Casimir bounds for spins 1 and 5/2 on a 14-site fragment of the face-centred cubic lattice

Sites 1, 2, 3, 4, 10 have spin s = 5/2; sites 5…9, 11, 12, 13, 14 have spin s = 1. H = Σ J Sᵢ·Sⱼ over 31 bonds:
J = 2 on 6–10, 7–10, 8–10, 9–10
J = 1 on 1–3, 1–5, 2–4, 2–5, 3–5, 4–5, 5–6, 5–7, 5–8, 5–9, 6–8, 6–11, 7–9, 7–12, 8–13, 9–14, 10–11, 10–12, 10–13, 10–14, 11–13, 12–14
J = −1 on 1–6, 2–7, 3–8, 4–9, 5–10
Bound E₀, the lowest of its 1.5×10⁸ energies, by splitting H into solvable pieces.

Bounds are rounded outwards (lower ones down, upper ones up). Gaps, the slack and its shares come from the printed numbers.

If H is a sum of pieces, E₀ is at least the sum of their lowest eigenvalues. S(A) sums the spins on the sites A, so S(A)² = Σ s(s+1) + 2Σ Sᵢ·Sⱼ. Two such spins of sizes a and b, coupled to c (written a ⊗ b → c), have S(A)·S(B) = [c(c+1) − a(a+1) − b(b+1)]/2. Images are under the 8 symmetries generated by (2 4)(7 9)(12 14) and (1 2)(3 4)(6 7)(8 9)(11 12)(13 14).

Minimizing each bond, E₀ ≥ −2×(5/2)×(5/2 + 1) − 8×1×(5/2 + 1) − 5×1×(5/2) − 12×1×(1 + 1) − 4×2×1×(5/2 + 1) = −110. That would need S₅·S(1,2,3,4,6,7,8,9) = −4×3.5 − 4×2 = −22, below its minimum −15.

A star is a site with some of its neighbours. A linear program shares the couplings among stars:
  0.5 S₅·S(1,2,3,4,6,7,8,9) ≥ −0.5×1×(14 + 1) = −7.5
  0.5 S₁₀·S(6,7,8,9,11,12,13,14) ≥ −0.5×(5/2)×(8 + 1) = −11.25
  0.5 S₆·S(5,8,10,11) ≥ −0.5×1×(11/2 + 1) = −3.25; likewise S₇·S(5,9,10,12), S₈·S(5,6,10,13) and S₉·S(5,7,10,14)
  S₁₀·S(6,7,8,9) ≥ −(5/2)×(4 + 1) = −12.5
  0.5 S₁₁·S(6,10,13) ≥ −0.5×1×(9/2 + 1) = −2.75; likewise S₁₂·S(7,10,14), S₁₃·S(8,10,11) and S₁₄·S(9,10,12)
  0.5 S₁·S(3,5) ≥ −0.5×(5/2)×(7/2 + 1) = −5.625; likewise S₂·S(4,5), S₃·S(1,5) and S₄·S(2,5)
  −S₁·S₆ ≥ −(5/2)×1 = −2.5; likewise S₂·S₇, S₃·S₈ and S₄·S₉
  −S₅·S₁₀ ≥ −1×(5/2) = −2.5
Pairs in several pieces get their full J: 2×0.5 = 1 on 1–3, 1–5, 5–6, 6–8, 6–11, 10–11, 11–13; 1 + 2×0.5 = 2 on 6–10 (and pairs equivalent by symmetry). So E₀ ≥ −7.5 − 11.25 − 4×3.25 − 12.5 − 4×2.75 − 4×5.625 − 4×2.5 − 2.5 = −90.25. No weights do better: ⟨Sᵢ·Sⱼ⟩ = −8.5 on 1–3; −2.75 on 1–5; 2.5 on 1–6, 5–10; −1 on 5–6, 6–11; −1.375 on 6–8; −3.125 on 6–10; −2.5 on 10–11; −2 on 11–13 (and images) obeys all such inequalities at this energy. But it makes S(1,3,5)² = 19.5 + 2×(−8.5 − 2×2.75) = −8.5, below its minimum 0.

Adding triangles and tetrahedra:
  S₅·S(6,7,8,9) ≥ −1×(4 + 1) = −5
  0.5 S(1,3,5)² ≥ 0; likewise S(2,4,5)²
  0.5 S(6,8,10)² ≥ 0.5×(1/2)×(3/2) = 0.375; likewise S(7,9,10)²
  0.5 S(6,10,11)² ≥ 0.5×(1/2)×(3/2) = 0.375; likewise S(7,10,12)², S(8,10,13)² and S(9,10,14)²
  −S₁·S₆ ≥ −(5/2)×1 = −2.5; likewise S₂·S₇, S₃·S₈ and S₄·S₉
  −S₅·S₁₀ ≥ −1×(5/2) = −2.5
  S₁₁·S₁₃ ≥ −1×(1 + 1) = −2; likewise S₁₂·S₁₄
Pairs in several pieces get their full J: 2×1 = 2 on 6–10 (and pairs equivalent by symmetry). Subtract the squares' s(s+1) terms, 7×2 + 5×8.75 = 57.75. So E₀ ≥ −5 + 2×0.375 + 4×0.375 − 4×2.5 − 2.5 − 2×2 − 57.75 = −77. Bicliques such as S(5,10)·S(6,7,8,9) gain nothing.

S(A)², S(B)² and S(A)·S(B) commute, so mixed pieces are solvable too, bonded or not:
  (1/2) S(6,8,10,11,13)² ≥ (1/2)×(1/2)×(3/2) = 3/8; likewise S(7,9,10,12,14)²
  −(23/100) S(1,3)·S(6,8) + (23/100) S(1,3)² is least at 1 ⊗ 2 → 3: −(23/100)×2 + (23/100)×2 = 0 [2 images]
  S(5,10)·S(6,8) − (1/4) S(5,10)² + (77/100) S(6,8)² is least at 7/2 ⊗ 2 → 3/2: (−9) − (1/4)×(63/4) + (77/100)×6 = −3327/400 [2 images]
  S₅·S(1,3) + (27/100) S(1,3)² is least at 1 ⊗ 1 → 0: (−2) + (27/100)×2 = −73/50 [2 images]
  −(77/100) S₆·S(1,8) + (23/200) S(1,8)² is least at 1 ⊗ 5/2 → 7/2: −(77/100)×(5/2) + (23/200)×(35/4) = −147/160 [4 images]
  −S₆·S₁₃ ≥ −1×1 = −1; likewise S₇·S₁₄, S₈·S₁₁ and S₉·S₁₂
Pairs in several pieces get their full J: 27/50 + 23/50 = 1 on 1–3; −23/100 − 77/100 = −1 on 1–6; 23/100 − 23/100 = 0 on 1–8; −2×1/2 = −1 on 5–10; 77/50 + 1 − 2×77/100 = 1 on 6–8; 2×1 = 2 on 6–10; 1 − 1 = 0 on 6–13 (and pairs equivalent by symmetry). Subtract the squares' s(s+1) terms, (176/25)×2 + (74/25)×(35/4) = 1999/50. So E₀ ≥ 2×3/8 − 2×3327/400 − 2×73/50 − 4×147/160 − 4×1 − 1999/50 = −3323/50.

Any state's mean energy bounds E₀ from above. A collinear state with 2, 3, 5, 10 down frustrates 2–5, 2–7, 3–5, 3–8, 6–8, 6–11, 7–9, 7–12, 8–13, 9–14, 11–13, 12–14 and gives −2×6.25 − 4×5 − 9×2.5 − 4×1 + 8×1 + 4×2.5 = −41. In a coupled state Sᵢ acts as gᵢS(A) (projection theorem), with g = 1 at first. Joining A to B adds the energy K times the product S(A)·S(B), where K = Σ J gᵢgⱼ over the bonds between them:
  Align S(6,7,8,9) to 4: g = 1/4, inner bonds 2×1×1 = 2.
  S₁₂ with S₁₄, 1 ⊗ 1 → 1: product (2 − 2 − 2)/2 = −1, K = 1, energy −1; g scales by 1/2 and 1/2.
  S₁₁ with S₁₃, 1 ⊗ 1 → 1: product (2 − 2 − 2)/2 = −1, K = 1, energy −1; g scales by 1/2 and 1/2.
  S(11,13) with S(12,14), 1 ⊗ 1 → 2: product (6 − 2 − 2)/2 = 1, K = 0, energy 0; g scales by 1/2 and 1/2.
  S₂ with S₄, 5/2 ⊗ 5/2 → 1: product (2 − 8.75 − 8.75)/2 = −7.75, K = 1, energy −7.75; g scales by 1/2 and 1/2.
  S₁ with S₃, 5/2 ⊗ 5/2 → 1: product (2 − 8.75 − 8.75)/2 = −7.75, K = 1, energy −7.75; g scales by 1/2 and 1/2.
  S(6,7,8,9) with S(11,12,13,14), 4 ⊗ 2 → 6: product (42 − 20 − 6)/2 = 8, K = 4×1×(1/4)×(1/4) = 0.25, energy 2; g scales by (20 + 8)/42 = 2/3 and 1/3.
  S(6,7,8,9,11,12,13,14) with S₁₀, 6 ⊗ 5/2 → 7/2: product (15.75 − 42 − 8.75)/2 = −17.5, K = 4×2×(1/6) + 4×1×(1/12) = 5/3, energy −175/6; g scales by (42 − 17.5)/15.75 = 14/9 and −5/9.
  S(1,3) with S(6…14), 1 ⊗ 7/2 → 9/2: product (24.75 − 2 − 15.75)/2 = 3.5, K = −2×1×(7/27)×(1/2) = −7/27, energy −49/54; g scales by (2 + 3.5)/24.75 = 2/9 and 7/9.
  S(1,3,6…14) with S(2,4), 9/2 ⊗ 1 → 11/2: product (35.75 − 24.75 − 2)/2 = 4.5, K = −2×1×(49/243)×(1/2) = −49/243, energy −49/54; g scales by (24.75 + 4.5)/35.75 = 9/11 and 2/11.
  S(1,2,3,4,6…14) with S₅, 11/2 ⊗ 1 → 9/2: product (24.75 − 35.75 − 2)/2 = −6.5, K = 4×1×(1/11) + 4×1×(49/297) − 1×(−35/99) = 409/297, energy −5317/594.
So E₀ ≤ 2×2 − 2×1 − 2×7.75 − 175/6 − 2×49/54 − 5317/594 < −53.432, with S = 9/2.

method | certified E₀ | relative gap to −57.316
31 bonds | ≥ −110.000 | 92%
+ 1140 stars | ≥ −90.250 | 57%
+ 22 triangles and tetrahedra | ≥ −77.000 | 34%
+ 59 bicliques | ≥ −77.000 | 34%
16 pieces as above | ≥ −66.460 | 16%
best mixed pieces found on pairs, ≤ 6 connected sites, stars or bicliques (0.4 s) | ≥ −63.849 | 11%
SDP, ⟨O†O⟩ ≥ 0 for O linear in the spins (22 moments, <0.1 s) | ≥ −80.749 | 41%
SDP, O quadratic (704 moments, 0.6 s) | ≥ −58.292 | 1.7%
collinear | ≤ −41.000 | 28%
coupled | ≤ −53.432 | 6.8%
matrix-product state (80 multiplets kept, S = 9/2, 3 s) | ≤ −57.316 | 0

Uncertified ⟨Sᵢ·Sⱼ⟩, averaged over images, in the matrix-product state (coupled state in brackets): −7.09 (−7.75) on 1–3, −0.74 (−0.59) on 1–5, 1.70 (0.45) on 1–6, −0.97 (−1.07) on 5–6, 2.41 (2.30) on 5–10, 0.44 (1.00) on 6–8, −2.57 (−2.92) on 6–10, −0.05 (0.50) on 6–11, −1.36 (−1.46) on 10–11, −0.86 (−1.00) on 11–13. The last split's slack, −57.316 + 66.46 = 9.144, divides among its pieces by how far their means in that state (from unrounded correlations) exceed their minima:
piece | mean | minimum | share with images
0.5 S(6,8,10,11,13)² | 1.66 | 0.375 | 28%
S(5,10)·S(6,8) − 0.25 S(5,10)² + 0.77 S(6,8)² | −7.22 | −8.3175 | 24%
S₅·S(1,3) + 0.27 S(1,3)² | −0.59 | −1.46 | 19%
−0.77 S₆·S(1,8) + 0.115 S(1,8)² | −0.59 | −147/160 | 14%
−S₆·S₁₃ | −0.83 | −1 | 7%
−0.23 S(1,3)·S(6,8) + 0.23 S(1,3)² | 0.33 | 0 | 7%
Rounding makes the shares total 99%.